Density-matrix bounds for 1,1-dichloroethylene (C₂H₂Cl₂) as the C2–Cl1 bond stretches, (8e, 7o)

The model geometry is planar C2v, with these bond lengths in Å: C1–C2 1.32; C2–Cl1, C2–Cl2 1.72; C1–H1, C1–H2 1.07. Angles: Cl1–C2–C1 123°, H1–C1–C2 121°. From there C2–Cl1 is set to r = 1.5, 1.72, 2.1, 2.5, 2.9, 3.4 and 4.3 Å, the pieces moving rigidly. At each point H is the Coulomb Hamiltonian of 8 electrons in the 7 natural orbitals of a ¹A′ CASSCF/6-31G solution, with 20 inner orbitals (17 a′, 3 a″) kept full. This finite model is defined by its integrals in double precision, and its lower bounds say nothing about the continuum.

Orbitals at 1.72 Å (Cs labels; main atomic weights):
1 (a″): Cl1 3pπ
2 (a′): σ(C1–C2); C1 2p 39%, C2 2s 25%, C2 2p 24%
3 (a′): σ(C2–Cl1); Cl1 3p 57%, C2 2p 31%
4 (a″): π(C1–C2); C1 2p 49%, C2 2p 49%
5 (a″): π*(C1–C2); C1 2p 50%, C2 2p 44%
6 (a′): σ*(C2–Cl1); Cl1 3p 37%, C2 2p 26%, C2 2s 24%
7 (a′): σ*(C1–C2); C2 2p 29%, C1 2p 27%, C1 2s 23%

E(r) is H's lowest singlet eigenvalue, in millihartree (mEh) from −995.741 hartree. The correlation energy will mean its depth below the restricted Hartree–Fock solution of H that is reached from Φ, the closed-shell determinant of these orbitals with most weight in that state. How do the lower bounds hold up along this path, and do MP2 or coupled cluster fall below them?

Energy bounds are rounded outwards (lower ones down, upper ones up), and MP2, CCSD and CCSD(T) energies towards E. The bounds' gaps, and the percentages that follow, come from the printed numbers.

⟨H⟩ is linear in the one- and two-electron density matrices (the moments), so its minimum under conditions that every state obeys is a lower bound, here certified in interval arithmetic. The minimizing moments are called the optimum. With annihilators a, occupations n = a†a and their total N, ⟨B†B⟩ ≥ 0 for any linear combination B of monomials aa (D), a†a† (Q) or a†a (G). For aaa (T1) or a†aa (T2), the three-electron terms cancel in ⟨B†B + BB†⟩ ≥ 0. The moments are spin-invariant, and obey the sum rules ⟨X(N − 8)⟩ = ⟨XS_z⟩ = 0 for X = 1 or a†a.

Full CI gives the trial state Ψ (¹A′), which is numerically exact, so the gaps below are the lower bounds' own slack.
r | natural occupations | weight of Φ | correlation energy | E ≤
1.5 Å | 2.00 1.98 1.98 1.92 0.08 0.02 0.02 | 0.94 | 79.3 | −22.682
1.72 Å | 2.00 1.98 1.97 1.92 0.08 0.03 0.02 | 0.94 | 85.2 | −85.351
2.1 Å | 2.00 1.98 1.92 1.91 0.09 0.08 0.02 | 0.91 | 98.4 | −74.128
2.5 Å | 2.00 1.98 1.91 1.80 0.21 0.09 0.02 | 0.85 | 119 | −34.160
2.9 Å | 2.00 1.98 1.90 1.58 0.42 0.10 0.02 | 0.74 | 151 | −6.599
3.4 Å | 2.00 1.98 1.90 1.30 0.70 0.10 0.02 | 0.61 | 196 | 6.975
4.3 Å | 2.00 1.98 1.90 1.06 0.94 0.10 0.02 | 0.50 | 252 | 10.872

Lower bounds, with each gap as a share of the correlation energy:
r | DQ | DQG | DQG+T1 | DQG+T1+T2
1.5 Å | −242 (277%) | −28.10 (6.8%) | −24.236 (2.0%) | −22.857 (0.22%)
1.72 Å | −329 (286%) | −91.50 (7.2%) | −87.163 (2.1%) | −85.569 (0.26%)
2.1 Å | −340 (270%) | −81.54 (7.5%) | −76.54 (2.5%) | −74.432 (0.31%)
2.5 Å | −308 (230%) | −42.37 (6.9%) | −36.74 (2.2%) | −34.536 (0.32%)
2.9 Å | −289 (187%) | −15.03 (5.6%) | −8.86 (1.5%) | −6.961 (0.24%)
3.4 Å | −288 (150%) | −1.31 (4.2%) | 5.089 (0.96%) | 6.664 (0.16%)
4.3 Å | −298 (123%) | 2.85 (3.2%) | 9.354 (0.60%) | 10.599 (0.11%)
mean seconds | 0.09 | 0.2 | 0.4 | 2.3

Next is the DQG optimum, uncertified. An eigenvalue is the least value of a condition's mean square over B with coefficients of norm 1 (– if above −10⁻⁵).
r | DQG gap | largest difference from Ψ's occupations | T1 eigenvalue | T2 eigenvalue | gap closed by T1
1.5 Å | 5.418 | 0.0078 | −0.0032 | −0.0047 | 71%
1.72 Å | 6.149 | 0.0086 | −0.0039 | −0.0063 | 71%
2.1 Å | 7.412 | 0.014 | −0.0074 | −0.011 | 67%
2.5 Å | 8.21 | 0.020 | −0.010 | −0.016 | 69%
2.9 Å | 8.431 | 0.021 | −0.014 | −0.022 | 73%
3.4 Å | 8.285 | 0.019 | −0.016 | −0.026 | 77%
4.3 Å | 8.022 | 0.016 | −0.017 | −0.029 | 81%

At 1.72 Å, Ψ has the leading weights |2222000⟩ 0.936, |2220200⟩ 0.033, |2202020⟩ 0.010 (digits are occupations of that point's natural orbitals, in order). The DQG optimum violates T2, for example on orbitals 3 [σ(C2–Cl1)], 4 [π(C1–C2)], 5 [π*(C1–C2)] and 6 [σ*(C2–Cl1)]. Take B₁ = a†₄↓a₅↑a₃↑ and B₂ = a†₃↓a₆↑a₃↑ (braces are anticommutators).
rounded mean of | Ψ | DQG
{B₁†, B₁} = n₃↑(1−n₄↓)n₅↑ + (1−n₃↑)n₄↓(1−n₅↑) = n₄↓ − n₃↑n₄↓ + n₃↑n₅↑ − n₄↓n₅↑ | 0.0463 | 0.0477
{B₂†, B₂} = n₃↑(1−n₃↓)n₆↑ + (1−n₃↑)n₃↓(1−n₆↑) | 0.0020 | 0.0013
{B₁†, B₂} = −[n₃↑ + (1−n₃↑)]a†₃↓a†₅↑a₆↑a₄↓ = −a†₃↓a†₅↑a₆↑a₄↓ | 0.0067 | 0.0112
In the last column the cross term's size exceeds the Cauchy–Schwarz limit √(0.0477×0.0013) = 0.0079. For B = B₁ − 3B₂, ⟨B†B + BB†⟩ = 0.0477 + 9×0.0013 − 6×0.0112 = −0.0078, against 0.0241 in Ψ. Alone, this 2×2 block gives E ≥ −91.32, closing 2.9% of the gap.

That optimum also violates T1, for example on orbitals 2 [σ(C1–C2)], 4 [π(C1–C2)], 6 [σ*(C2–Cl1)] and 7 [σ*(C1–C2)]. Take B₁ = a₆↑a₄↑a₂↑ and B₂ = a₇↑a₄↑a₂↑.
rounded mean of | Ψ | DQG
{B₁†, B₁} = n₂↑n₄↑n₆↑ + (1−n₂↑)(1−n₄↑)(1−n₆↑) = 1 − n₂↑ − n₄↑ − n₆↑ + n₂↑n₄↑ + n₂↑n₆↑ + n₄↑n₆↑ | 0.0137 | 0.0116
{B₂†, B₂} = n₂↑n₄↑n₇↑ + (1−n₂↑)(1−n₄↑)(1−n₇↑) | 0.0010 | 0.0001
{B₁†, B₂} = [n₂↑n₄↑ − (1−n₂↑)(1−n₄↑)]a†₆↑a₇↑ = −(1 − n₂↑ − n₄↑)a†₆↑a₇↑ | 0.0028 | 0.0033
In the last column the cross term's size exceeds the Cauchy–Schwarz limit √(0.0116×0.0001) = 0.0011. For B = B₁ − 3B₂, ⟨B†B + BB†⟩ = 0.0116 + 9×0.0001 − 6×0.0033 = −0.0073, against 0.0059 in Ψ. Alone, this 2×2 block gives E ≥ −91.38, closing 2.0% of the gap.

At 2.9 Å, where the DQG gap is largest in mEh, Ψ has the leading weights |2222000⟩ 0.743, |2220200⟩ 0.194, |2202020⟩ 0.028. The DQG optimum violates T1, for example on orbitals 3 [π(C1–C2)], 4 [σ(C2–Cl1)], 5 [σ*(C2–Cl1)] and 6 [π*(C1–C2)]. Take B₁ = a₅↓a₅↑a₃↑ and B₂ = a₆↓a₅↑a₄↑.
rounded mean of | Ψ | DQG
{B₁†, B₁} = n₃↑n₅↑n₅↓ + (1−n₃↑)(1−n₅↑)(1−n₅↓) = 1 − n₃↑ − n₅↑ − n₅↓ + n₃↑n₅↑ + n₃↑n₅↓ + n₅↑n₅↓ | 0.228 | 0.229
{B₂†, B₂} = n₄↑n₅↑n₆↓ + (1−n₄↑)(1−n₅↑)(1−n₆↓) | 0.008 | 0.005
{B₁†, B₂} = [n₅↑ + (1−n₅↑)]a†₃↑a†₅↓a₆↓a₄↑ = a†₃↑a†₅↓a₆↓a₄↑ | 0.037 | 0.052
In the last column the cross term's size exceeds the Cauchy–Schwarz limit √(0.229×0.005) = 0.034. For B = B₁ − 4B₂, ⟨B†B + BB†⟩ = 0.229 + 16×0.005 − 8×0.052 = −0.107, against 0.060 in Ψ. Alone, this 2×2 block gives E ≥ −14.39, closing 7.6% of the gap.

That optimum also violates T2, for example on orbitals 3 [π(C1–C2)], 4 [σ(C2–Cl1)], 5 [σ*(C2–Cl1)] and 6 [π*(C1–C2)]. Take B₁ = a†₄↓a₅↓a₃↑ and B₂ = a†₄↓a₆↓a₄↑.
rounded mean of | Ψ | DQG
{B₁†, B₁} = n₃↑(1−n₄↓)n₅↓ + (1−n₃↑)n₄↓(1−n₅↓) = n₄↓ − n₃↑n₄↓ + n₃↑n₅↓ − n₄↓n₅↓ | 0.229 | 0.231
{B₂†, B₂} = n₄↑(1−n₄↓)n₆↓ + (1−n₄↑)n₄↓(1−n₆↓) | 0.008 | 0.003
{B₁†, B₂} = [(1−n₄↓) + n₄↓]a†₃↑a†₅↓a₆↓a₄↑ = a†₃↑a†₅↓a₆↓a₄↑ | 0.037 | 0.052
In the last column the cross term's size exceeds the Cauchy–Schwarz limit √(0.231×0.003) = 0.026. For B = B₁ − 3B₂, ⟨B†B + BB†⟩ = 0.231 + 9×0.003 − 6×0.052 = −0.054, against 0.079 in Ψ. Alone, this 2×2 block gives E ≥ −14.48, closing 6.5% of the gap.

At 4.3 Å, Ψ has the leading weights |2222000⟩ 0.495, |2220200⟩ 0.438, |2202020⟩ 0.019. The DQG optimum violates T1, for example on orbitals 3 [π(C1–C2)], 4 [σ(C2–Cl1)], 5 [σ*(C2–Cl1)] and 6 [π*(C1–C2)]. Take B₁ = a₅↓a₅↑a₃↑ and B₂ = a₆↓a₅↑a₄↑.
rounded mean of | Ψ | DQG
{B₁†, B₁} = n₃↑n₅↑n₅↓ + (1−n₃↑)(1−n₅↑)(1−n₅↓) = 1 − n₃↑ − n₅↑ − n₅↓ + n₃↑n₅↑ + n₃↑n₅↓ + n₅↑n₅↓ | 0.464 | 0.467
{B₂†, B₂} = n₄↑n₅↑n₆↓ + (1−n₄↑)(1−n₅↑)(1−n₆↓) | 0.011 | 0.005
{B₁†, B₂} = [n₅↑ + (1−n₅↑)]a†₃↑a†₅↓a₆↓a₄↑ = a†₃↑a†₅↓a₆↓a₄↑ | −0.058 | −0.076
In the last column the cross term's size exceeds the Cauchy–Schwarz limit √(0.467×0.005) = 0.048. For B = B₁ + 5B₂, ⟨B†B + BB†⟩ = 0.467 + 25×0.005 − 10×0.076 = −0.168, against 0.159 in Ψ. Alone, this 2×2 block, the better of two tried, gives E ≥ 3.34, closing 6.1% of the gap.

MP2, CCSD (iterated from the CISD amplitudes) and CCSD(T) are floating-point values for the same H, on the restricted Hartree–Fock solution that Φ relaxes to. A value below a lower bound is marked with the first rung that shows it. Unmarked values lie above E.
r | HOMO–LUMO gap (hartree) | MP2 | CCSD | CCSD(T)
1.5 Å | 0.59 | −5.6 | −22.05 | −22.38
1.72 Å | 0.60 | −66.1 | −84.68 | −85.01
2.1 Å | 0.51 | −48.6 | −73.30 | −73.78
2.5 Å | 0.41 | 2.9 | −33.08 | −34.053
2.9 Å | 0.33 | 47.5 | −5.31 | −7.53 < DQG+T1+T2
3.4 Å | 0.23 | 78.7 | 8.14 | 3.1 < DQG+T1
4.3 Å | 0.15 | 71.4 | 11.41 | 1.1 < DQG
CCSD(T) is below this H's exact energy at 2.9 Å, 3.4 Å and 4.3 Å, at 4.3 Å by at least 10.599 − 1.1 = 9.499 mEh (3.8% of the correlation energy).

One point's lower bound and another's upper bound enclose E(4.3 Å) − E(1.72 Å), which the trial energies put at 96.223.
conditions | at least | at most | width over that
DQG | 2.85 − (−85.351) = 88.201 | 10.872 − (−91.50) = 102.372 | 15%
DQG+T1 | 9.354 − (−85.351) = 94.705 | 10.872 − (−87.163) = 98.035 | 3.5%
DQG+T1+T2 | 10.599 − (−85.351) = 95.95 | 10.872 − (−85.569) = 96.441 | 0.51%
DQG proves that 1.72 Å is the lowest of these points in this orbital space, whereas DQ cannot rule out 1.5 Å, 2.1 Å, 2.5 Å, 2.9 Å, 3.4 Å or 4.3 Å.